The critical coupling of a sech-type well

(a) A particle in three dimensions has H = p² − λv, with ħ = 1, v = (1 + t⁴)(1 − t²) and t = tanh r. Enclose the coupling λ₁ above which it has a negative level.
(b) As in (a), with v = (1 − t²)(1 + 2t⁴).
(c) As in (a), with v = (1 − t²)(1 + 3t⁴).

Bounds are rounded outwards (lower ones down, upper ones up), and β is rounded up. Gaps and percentages come from the rounded numbers as printed.

(a) The lowest state is an s wave. Let f = rψ, which vanishes at r = 0 and is bounded at zero energy. Let G invert f ↦ −f″; here −(tⁿ)″ = n(1 − t²)((n + 1)tⁿ − (n − 1)tⁿ⁻²). Then 1/λ₁ is the top eigenvalue of the positive Birman–Schwinger operator K = Gv. The trace of K is ∫rv dr = 3/20 + (6/5) ln 2, so λ₁ ≥ 1/(3/20 + (6/5) ln 2) > 1.01856.

For f > 0 and g = Kf, −g″ = vf, so Barta's inequality and the Rayleigh quotient of g give inf f/g ≤ λ₁ ≤ ∫vfg/∫vg². Integrals use dr = dt/(1 − t²).

With f = t, vf = t − t³ + t⁵ − t⁷ and g = (1/90)h, where h = 60t + 5t³ + 3t⁵.
  (60 + 5t² + 3t⁴)(f/g − 45/34) = 180/17 − 225t²/34 − 135t⁴/34 = (1 − t²)(180/17 + 135t²/34) ≥ 0
  ∫vfh = 20 + 1 + 9 + 5/9 + 3/11 = 3052/99
  ∫vh² = 1200 + 120 + 3985/7 + 70 + 394/11 + 30/13 + 3/5 = 10000048/5005
So λ₁ ≥ 45/34 > 1.32352 and λ₁ ≤ 90·(3052/99)/(10000048/5005) < 1.38866.

By the trace, K's other eigenvalues are at most 3/20 + (6/5) ln 2 − 1250006/1735825 ≤ 0.27 = β. This f has ∫vf² = 1/3 + 1/7 = 10/21, and Temple's inequality for K gives λ₁ ≥ (∫vfg − β∫vf²)/(∫vg² − β∫vfg) = (1526/4455 − 0.27·(10/21))/(2500012/10135125 − 0.27·(1526/4455)) > 1.38773.

So 1.38773 ≤ λ₁ ≤ 1.38866, a gap of 0.067% of λ₁ itself. Numerically (uncertified) λ₁ ≈ 1.388368. On the same scale the lower bounds 1.01856, 1.32352 and 1.38773 miss it by 27%, 4.7% and 0.046%, and the upper by 0.021%.

(b) The trace of K is ∫rv dr = 3/10 + (7/5) ln 2, so λ₁ ≥ 1/(3/10 + (7/5) ln 2) > 0.78714.

With f = t, vf = t − t³ + 2t⁵ − 2t⁷ and g = (1/90)h, where h = 75t + 10t³ + 6t⁵.
  (75 + 10t² + 6t⁴)(f/g − 90/91) = 1440/91 − 900t²/91 − 540t⁴/91 = (1 − t²)(1440/91 + 540t²/91) ≥ 0
  ∫vfh = 25 + 2 + 156/7 + 20/9 + 12/11 = 36451/693
  ∫vh² = 1875 + 300 + 1750 + 1040/3 + 2036/11 + 240/13 + 24/5 = 9609641/2145
So λ₁ ≥ 90/91 > 0.98901 and λ₁ ≤ 90·(36451/693)/(9609641/2145) < 1.05667.

By the trace, K's other eigenvalues are at most 3/10 + (7/5) ln 2 − 67267487/71079450 ≤ 0.33 = β. This f has ∫vf² = 1/3 + 2/7 = 13/21, and Temple's inequality for K gives λ₁ ≥ (∫vfg − β∫vf²)/(∫vg² − β∫vfg) = (36451/62370 − 0.33·(13/21))/(9609641/17374500 − 0.33·(36451/62370)) > 1.05529.

So 1.05529 ≤ λ₁ ≤ 1.05667, a gap of 0.13% of λ₁ itself. Numerically (uncertified) λ₁ ≈ 1.056230. On the same scale the lower bounds 0.78714, 0.98901 and 1.05529 miss it by 25%, 6.4% and 0.089%, and the upper by 0.042%.

(c) The trace of K is ∫rv dr = 9/20 + (8/5) ln 2, so λ₁ ≥ 1/(9/20 + (8/5) ln 2) > 0.64142.

With f = t, vf = t − t³ + 3t⁵ − 3t⁷ and g = (1/30)h, where h = 30t + 5t³ + 3t⁵.
  (30 + 5t² + 3t⁴)(f/g − 15/19) = 120/19 − 75t²/19 − 45t⁴/19 = (1 − t²)(120/19 + 45t²/19) ≥ 0
  ∫vfh = 10 + 1 + 93/7 + 5/3 + 9/11 = 6184/231
  ∫vh² = 300 + 60 + 415 + 310/3 + 624/11 + 90/13 + 9/5 = 2024416/2145
So λ₁ ≥ 15/19 > 0.78947 and λ₁ ≤ 30·(6184/231)/(2024416/2145) < 0.85096.

By the trace, K's other eigenvalues are at most 9/20 + (8/5) ln 2 − 885682/753675 ≤ 0.39 = β. This f has ∫vf² = 1/3 + 3/7 = 16/21, and Temple's inequality for K gives λ₁ ≥ (∫vfg − β∫vf²)/(∫vg² − β∫vfg) = (3092/3465 − 0.39·(16/21))/(506104/482625 − 0.39·(3092/3465)) > 0.84953.

So 0.84953 ≤ λ₁ ≤ 0.85096, a gap of 0.17% of λ₁ itself. Numerically (uncertified) λ₁ ≈ 0.850496. On the same scale the lower bounds 0.64142, 0.78947 and 0.84953 miss it by 25%, 7.2% and 0.11%, and the upper by 0.055%.